Rydberg blockade on a 22-site patch of the square lattice, at detuning Δ = 1

22 atoms sit on a square grid of spacing 1 (dots are empty):
  .  1  2  .  3  4  .
  .  5  6  .  7  8  .
  9 10 11 12 13 14 15
  .  . 16 17 18  .  .
  .  . 19 20 21  .  .
  .  .  . 22  .  .  .
A radius of 1.6 blockades 53 pairs. No such pair may be doubly excited. In units of half the Rabi frequency, H = −Σ σˣᵢ − Δk on the allowed configurations, where k counts excited atoms and Δ = 1. Bound the lowest energy E₀.

Bounds, including those on Hψ/ψ, ⟨k⟩ and the cliques' levels, are rounded outwards (lower ones down, upper ones up). Widths come from the printed bounds.

Keeping the blockade only inside the cliques {1,2,5,6}, {3,4,7,8}, {9,10}, {11,12,16,17}, {13,14,18}, {15}, {19}, {20,21,22} enlarges the space, which can only lower the energy. Each clique is then a superatom whose drive grows as √size, with lowest level −(1 + √(1 + 4×4))/2 > −2.562, −(1 + √(1 + 4×3))/2 > −2.303, −(1 + √(1 + 4×2))/2 = −2 and −(1 + √(1 + 4×1))/2 > −1.619, so E₀ ≥ −3×2.562 − 2×2.303 − 2 − 2×1.619 = −17.53.

Off-diagonal elements are ≤ 0, so E₀ ≥ min Hψ/ψ for any ψ > 0 (Barta). The N(k) configurations with k excitations leave at most F(k) atoms free to be excited. Take ψ = 0.81ᵏ. Then Hψ/ψ (last column) is lowest for an excited set that leaves the most free:
k | N | such a set | its free atoms | F | −k/0.81 − k − 0.81F ≥
0 | 1 | {} | {1…22} | 22 | −17.82
1 | 22 | {9} | {1,2,3,4,6,7,8,11…22} | 19 | −17.63
2 | 178 | {1,9} | {3,4,7,8,11…22} | 16 | −17.43
3 | 673 | {1,9,15} | {3,4,7,11,12,13,16…22} | 13 | −17.24
4 | 1260 | {1,3,9,15} | {11,12,13,16…22} | 10 | −17.04
5 | 1191 | {1,9,11,19,21} | {3,4,7,8,13,14,15} | 7 | −16.85
6 | 540 | {1,3,9,11,13,15} | {19,20,21,22} | 4 | −16.65
7 | 97 | {1,9,11,13,15,19,21} | {3,4} | 2 | −17.27
8 | 4 | {1,3,9,11,13,15,19,21} | {} | 0 | −17.88
So this ψ gives E₀ ≥ −17.88. From above, ψ = 0.85ᵏ weights the rows by N×0.7225ᵏ ≈ 1, 15.9, 92.9, 254, 343, 234, 76.8, 9.97, 0.297. The unrounded weights give ⟨k⟩ ≥ 3.929, so E₀ ≤ −(1 + 2/0.85)⟨k⟩ ≤ −13.17.

Now let ψ be any function of k. Barta gives E₀ ≥ −16.97 if every ratio r(k) = ψ(k+1)/ψ(k) has F(k)r(k) ≤ 16.97 − k − k/r(k−1). Rounding each down:
  r(0) = 16.97/22 → 0.7713
  r(1) = (16.97 − 1 − 1/0.7713)/19 → 0.7722
  r(2) = (16.97 − 2 − 2/0.7722)/16 → 0.7737
  r(3) = (16.97 − 3 − 3/0.7737)/13 → 0.7763
  r(4) = (16.97 − 4 − 4/0.7763)/10 → 0.7817
  r(5) = (16.97 − 5 − 5/0.7817)/7 → 0.7962
  r(6) = (16.97 − 6 − 6/0.7962)/4 → 0.8585
  r(7) = (16.97 − 7 − 7/0.8585)/2 → 0.9081
and finally 16.97 − 8 − 8/0.9081 ≈ 0.16 ≥ 0. This is a tridiagonal eigenproblem with squared off-diagonals (k+1)F(k) = 22, 38, 48, 52, 50, 42, 28, 16. Rayleigh's upper bound replaces F(k) by its mean (k+1)N(k+1)/N(k), giving 22, 2²×178/22 ≈ 32.4, 3²×673/178 ≈ 34.0, 4²×1260/673 ≈ 30.0, 5²×1191/1260 ≈ 23.6, 6²×540/1191 ≈ 16.3, 7²×97/540 ≈ 8.80, 8²×4/97 ≈ 2.64.

Or each excited atom brings its own factor:
atoms | neighbours | factor | true occupation ≈
9, 15 | 9: {5,10} | 1.15 | 0.64
1, 2, 3, 4 | 1: {2,5,6} | 0.82 | 0.30
22 | 22: {19,20,21} | 0.76 | 0.09
19, 21 | 19: {16,17,20,22} | 1.07 | 0.49
10, 14 | 10: {5,6,9,11,16} | 0.65 | 0.04
5, 8 | 5: {1,2,6,9,10,11} | 0.29 | 0.005
6, 7 | 6: {1,2,5,10,11,12} | 0.63 | 0.03
11, 13 | 11: {5,6,10,12,16,17} | 0.96 | 0.45
16, 18 | 16: {10,11,12,17,19,20} | 0.69 | 0.06
20 | 20: {16,17,18,19,21,22} | 0.35 | 0.03
12 | 12: {6,7,11,13,16,17,18} | 0.57 | 0.05
17 | 17: {11,12,13,16,18,19,20,21} | 0.3 | 0.01
Of the 3966 configurations, none is worse than the first of these three:
  {1,3,10,14,17,22} excited, none free: −6 − 2/0.82 − 2/0.65 − 1/0.3 − 1/0.76 ≥ −16.166
  none excited, all free: −4×0.82 − 2×0.29 − 2×0.63 − 2×1.15 − 2×0.65 − 2×0.96 − 0.57 − 2×0.69 − 0.3 − 2×1.07 − 0.35 − 0.76 ≥ −16.140
  {1,3,10,12,14,19,21} excited, none free: −7 − 2/0.82 − 2/0.65 − 1/0.57 − 2/1.07 ≥ −16.140
So E₀ ≥ −16.166, against −17.88 with one factor.

Barta's and Rayleigh's bounds, each optimized separately, with parameters counted after symmetry and widths relative to the 6.2323 that driving provably gains below −8:
  ψ(k), from the two tridiagonal eigenvalues (8 parameters): [−16.9668, −13.2616], 59%
  a factor per excited atom (12 parameters): [−16.1346, −14.1756], 31%
  × a function of k (19 parameters): [−15.4639, −14.1857], 21%
  × a factor per free atom (29 parameters, 0.2 s): [−14.5398, −14.2261], 5.0%
  × pair factors at distance 2 in the blockade graph (57 parameters, 0.8 s): [−14.3677, −14.2286], 2.2%
  eigenvector (all 3966 configurations): [−14.2324, −14.2323]

Elsewhere ψ(k) gives [−4.74, −4.32] at Δ = −4, [−12.72, −10.00] at Δ = 0, [−22.35, −18.23] at Δ = 2 and [−160.80, −160.13] at Δ = 20. For large Δ the ends approach −8Δ − 16/Δ and −8Δ − 2.64/Δ.